Lower bounds from smaller clusters, for a biexciton with hole masses 5 and 1 and electron masses 5 and 1.5 in a plane

Four point charges move in a continuous plane, with H = Σ pᵢ²/2mᵢ + Σᵢ<ⱼ qᵢqⱼ/rᵢⱼ and ħ = 1. Particles 1 to 4 have charges +1, −1, −1, +1 and masses 5, 5, 1.5, 1. E is the bottom of the spectrum, at zero total momentum. Labels such as 12 name groups of particles. Bound E by splitting H.

Bounds are rounded outwards (lower ones down, upper ones up). Gaps, and percentages of them, come from the printed numbers.

If H is split into pieces, E is at least the sum of their ground energies. An attraction −g/r with kinetic energy νk²/2, where the momentum k is conjugate to the separation, has the ground energy −2g²/ν. An isolated pair has ν = 1/mᵢ + 1/mⱼ:
attracting pairs | g | ν | energy alone
12 | 1 | 0.4 | −5
13 | 1 | 13/15 | −30/13
24 | 1 | 1.2 | −5/3
34 | 1 | 5/3 | −1.2

Drop the repulsions (14, 23) and divide each particle's kinetic energy equally among its attractions. Rounded down, the pairs get ν₁₂ = 0.2; ν₁₃ = 13/30; ν₂₄ = 0.6; ν₃₄ = 5/6, so E ≥ −2[1/0.2 + 1/(13/30) + 1/0.6 + 1/(5/6)] ≥ −20.349. Better, particle 1 gives all to 12; 2 gives all to 12; 3 gives 0.83 to 13 and 0.17 to 34; 4 gives 0.56 to 24 and 0.44 to 34. Then ν₁₂ = 0.4; ν₁₃ = ν₃₄ = 0.5533; ν₂₄ = 0.56, and E ≥ −2[1/0.4 + 2 × 1/0.5533 + 1/0.56] ≥ −15.801.

At zero total momentum p₁ can be eliminated, and any combination Σcₙpₙ with cⱼ − cᵢ = 1 (and c₁ = 0) is conjugate to the separation of i and j. A semidefinite program picks
k₁₂ = p₂ + 0.374p₃ + 0.581p₄, ν₁₂ = 0.381
k₁₃ = 0.121p₂ + p₃ + 0.329p₄, ν₁₃ = 0.669
k₂₄ = −0.097p₂ + 0.149p₃ + 0.903p₄, ν₂₄ = 0.792
k₃₄ = 0.037p₂ − 0.374p₃ + 0.626p₄, ν₃₄ = 0.897
To three decimals, Σνk² is 0.399p₂² + 0.865p₃² + 1.198p₄² + 0.399p₂·p₃ + 0.399p₂·p₄ + 0.399p₃·p₄, and twice the kinetic energy is 0.4p₂² + 0.867p₃² + 1.2p₄² + 0.4p₂·p₃ + 0.4p₂·p₄ + 0.4p₃·p₄. Unrounded, the latter minus the former is positive semidefinite. So E ≥ −2[1/0.381 + 1/0.669 + 1/0.792 + 1/0.897] ≥ −12.994.

A triple can also keep part of a repulsion. Each takes a positive part of the kinetic form, which fixes its three ν (rounded here, with their shares of the isolated values; the rest of each is spent in triples that lack that pair). Its energy is at least inf (hφ)/φ for its Hamiltonian h and any φ > 0 (Barta). Here log φ is a polynomial of 255 terms in compactified distances, and Bernstein expansions verify the infimum. With optimized shares:
123: potential −0.55/r₁₂ − 0.85/r₁₃ + 0.87/r₂₃, with ν₁₂ = 0.2189 (55%), ν₁₃ = 0.5280 (61%), ν₂₃ = 0.2828 (33%). Its pair 12 alone would have −2.764, and the triple is above −2.8657.
124: potential −0.45/r₁₂ − 0.86/r₂₄ + 0.82/r₁₄, with ν₁₂ = 0.1799 (45%), ν₂₄ = 0.6310 (53%), ν₁₄ = 0.3375 (28%). Its pair 24 alone would have −2.344, and the triple is above −2.3825.
134: potential −0.15/r₁₃ − 0.54/r₃₄ + 0.18/r₁₄, with ν₁₃ = 0.2296 (26%), ν₃₄ = 0.7685 (46%), ν₁₄ = 0.1841 (15%). Its pair 34 alone would have −0.7589, and the triple is above −0.7813.
234: potential −0.14/r₂₄ − 0.46/r₃₄ + 0.13/r₂₃, with ν₂₄ = 0.3330 (28%), ν₃₄ = 0.6892 (41%), ν₂₃ = 0.0788 (9.1%). Its pair 34 alone would have −0.6140, and the triple is above −0.6679.
So E ≥ −2.8657 − 2.3825 − 0.7813 − 0.6679 ≥ −6.698.

From above, 200 correlated Gaussians give E ≤ −6.220, in ball arithmetic. Relative to that energy:
pieces | E ≥ | gap | seconds
pairs, equal shares | −20.349 | 227% | –
pairs, tuned shares | −15.801 | 154% | –
pairs, mixed momenta | −12.994 | 109% | 0.04
triples | −6.698 | 7.7% | 290
Thus −6.698 ≤ E ≤ −6.220, from the row for triples. Triples close 93% of the gap that pairs leave.

The rest is uncertified. The triples' own trial energies add up to −6.587, so up to about 23% of their gap comes from bounding them, and the rest from the splitting. With the repulsions dropped, the best triples would give about −12.6. In the Gaussian state the repulsion is 0.896 (14) and 0.942 (23), or 27% of the pairs' gap of 6.774. Each triple's mean in that state exceeds its bound. The last column is the loss, relative to |E|, of the best splitting without that triple and its copies.
triple | mean | excess, over all copies | loss without it
123 | −2.7190 | 0.1467 | 25%
124 | −2.1933 | 0.1892 | 18%
134 | −0.7112 | 0.0701 | 2.8%
234 | −0.5972 | 0.0707 | 2.0%

The relaxations' optimal ⟨1/r⟩, beside the Gaussian state's:
pairs | coupling | pairs' optimum | triples' optimum | Gaussians
12 | −1 | 10.5 | 8.9 | 9.83
13 | −1 | 5.98 | 2.5 | 1.08
14 | +1 | dropped | 1.4 | 0.896
23 | +1 | dropped | 1.5 | 0.942
24 | −1 | 5.05 | 2.2 | 0.978
34 | −1 | 4.46 | 2.6 | 2.39